Two protons and three neutrons in the 0d5/2 shell with J = 0 and J = 1 pairing: bounds on the lowest T = 1/2 level

Two protons and three neutrons occupy one j = 5/2 orbit, a finite basis of 12 states, as in the simplest model of ²¹Ne on a ¹⁶O core. In MeV,
H = −n₀ − 0.5 n₁,
where n_J counts the pairs of angular momentum J = 0, …, 5 (isospin 1 for even J, 0 for odd). Bound E, the lowest of the 24 levels with isospin T = 1/2 and any total spin I.

After allowing for any numerical error, bounds are rounded outwards (lower ones down, upper ones up). Gaps and percentages come from the printed numbers.

⟨H⟩ depends only on the mean n_J ≥ 0, so minimizing it under any conditions that every state obeys bounds E from below. There are 5·4/2 = 10 pairs, so E ≥ 10·(−1) = −10. Written as a sum over pairs, T² fixes Y = n₀ + n₂ + n₄ at T(T + 1)/2 + 3·5·3/8 = 6. These sum rules give −8.00, at n₀ = 6 and n₁ = 4.

The square of the rank-k multipole operator (k = 1, …, 5) can't be negative. Recoupled into pairs, it is G_k = 5 + 2 Σ R_k(J) n_J ≥ 0, with R_k(J) = −6(−1)^J{5/2 5/2 J; 5/2 5/2 k} (a 6j symbol). The isovector one (k ≥ 1) is G′_k = 15 + 2 (Σ_(J even) − 3 Σ_(J odd)) R_k(J) n_J ≥ 0. The SO(5) quasi-spin Casimir gives n₀ = [(5 − v)(13 − v)/4 + t(t + 1) − 3/4]/6 at seniority v and reduced isospin t. State counting allows (v, t) = (1, 1/2), (3, 3/2), (3, 1/2) and (5, 1/2), with n₀ = 2, 4/3, 5/6 and 0, so n₀ ≤ 2.

Of these 11 inequalities the minimum violates five. Each step imposes the violated one that raises the bound most. Only the closest runners-up are named, and bounds come from the unrounded minima.
1. Imposing n₀ ≤ 2 gives E ≥ −4.00, at n₀ = 2, n₁ = 4 and n₂ = 4. In its place, G₃ (which was −9.5) would give −4.64, G₁ (which was −14) would give −5.44 and G′₅ (which was −14) would give −6.35.
2. G₁ = 5 − (70 n₀ + 62 n₁ + 46 n₂ + 22 n₃ − 10 n₄ − 50 n₅)/35 is −11.3 there. Imposing G₁ ≥ 0 gives E ≥ −3.23, at n₀ = 2, n₁ ≈ 2.46, n₄ = 4 and n₅ ≈ 1.54. In its place, G′₅ (which was −9.0) would give −3.26.
3. G₃ = 5 − (210 n₀ + 66 n₁ − 87 n₂ − 79 n₃ + 95 n₄ − 25 n₅)/105 is −3.8 there. Imposing G₃ ≥ 0 gives E ≥ −2.79, at n₀ = 2, n₁ ≈ 1.58, n₂ ≈ 1.75, n₄ ≈ 2.25 and n₅ ≈ 2.42.
Now all 11 hold. The linear program's multipliers give a certificate, in which no term after the first is negative in this sector. Using Σ n_J = 10,
H = −2031/728 + (18/91) n₃ + (107/182) (2 − n₀) + (1/8) G₁ + (3/26) G₃ + (25/91) (Y − 6) ≥ −2031/728.
Leaving out one group at a time, the linear program falls to −3.26 without the odd-rank G_k and to −3.14 without seniority, and can spare the G′_k or the even-rank G_k.

Trial states in this sector bound E from above. The one of seniority 1, with n_J ≈ 2.00, 0.57, 1.43, 1.33, 2.57, 2.10, gives E ≤ −2.28. The best T = 1/2 vector in 36 determinants (8 ms), with n_J ≈ 1.97, 0.69, 1.59, 1.06, 2.44, 2.25, gives E ≤ −2.31. The best vector's excess of 0.48 MeV over −2.79 comes from the certificate's terms (multiplier times value in the unrounded state), led by (18/91)·1.06 for n₃ (44%), (1/8)·1.00 for G₁ (26%), (3/26)·1.07 for G₃ (26%) and (107/182)·0.0315 for (2 − n₀) (4%).

For O of the form a†a†a† (T1) or a†a†a (T2), the three-body terms of O†O + OO† ≥ 0 cancel, which leaves 25 matrix conditions on the n_J, of size ≤ 6. Step 3 violates eight, above all T2 at rank 1/2 and isospin 1/2. That one implies −75 n₀ − 118 n₁ + 153 n₂ + 241 n₃ − 62 n₄ + 5 n₅ ≥ 0, where step 3 has −196, and this cut alone gives −2.62. With all 25, a minimum (uncertified) has n_J ≈ 2.00, 1.18, 2.10, 0.34, 1.90, 2.48.
conditions | E ≥ | gap | time
sum rules | −8.00 | 351% | <1 ms
linear program | −2.79 | 30% | <1 ms
+ T1 | −2.71 | 25% | 10 ms
+ T2 | −2.60 | 18% | 30 ms
Gaps to the upper bound are shares of the 1.62 MeV of binding below −0.69, the mean energy of all T = 1/2 states. So −2.60 ≤ E ≤ −2.31 MeV, with the lower bound from the T2 row, whose own certificate isn't printed.

With two protons, other numbers of neutrons and the least isospin that each allows, the two lower bounds and the upper one are:
neutrons | levels | linear program | + T1, T2 | E ≤
1 | 9 | −1.62 | −1.54 | −1.29
2 | 13 | −2.72 | −2.59 | −2.58
3 | 24 | −2.79 | −2.60 | −2.31
4 | 23 | −3.36 | −3.06 | −3.05
5 | 11 | −2.84 | −2.70 | −2.44
The second difference E(2) + E(4) − 2E(3) is therefore between −1.03 and −0.43 MeV. So E(3) lies above the mean of its neighbours.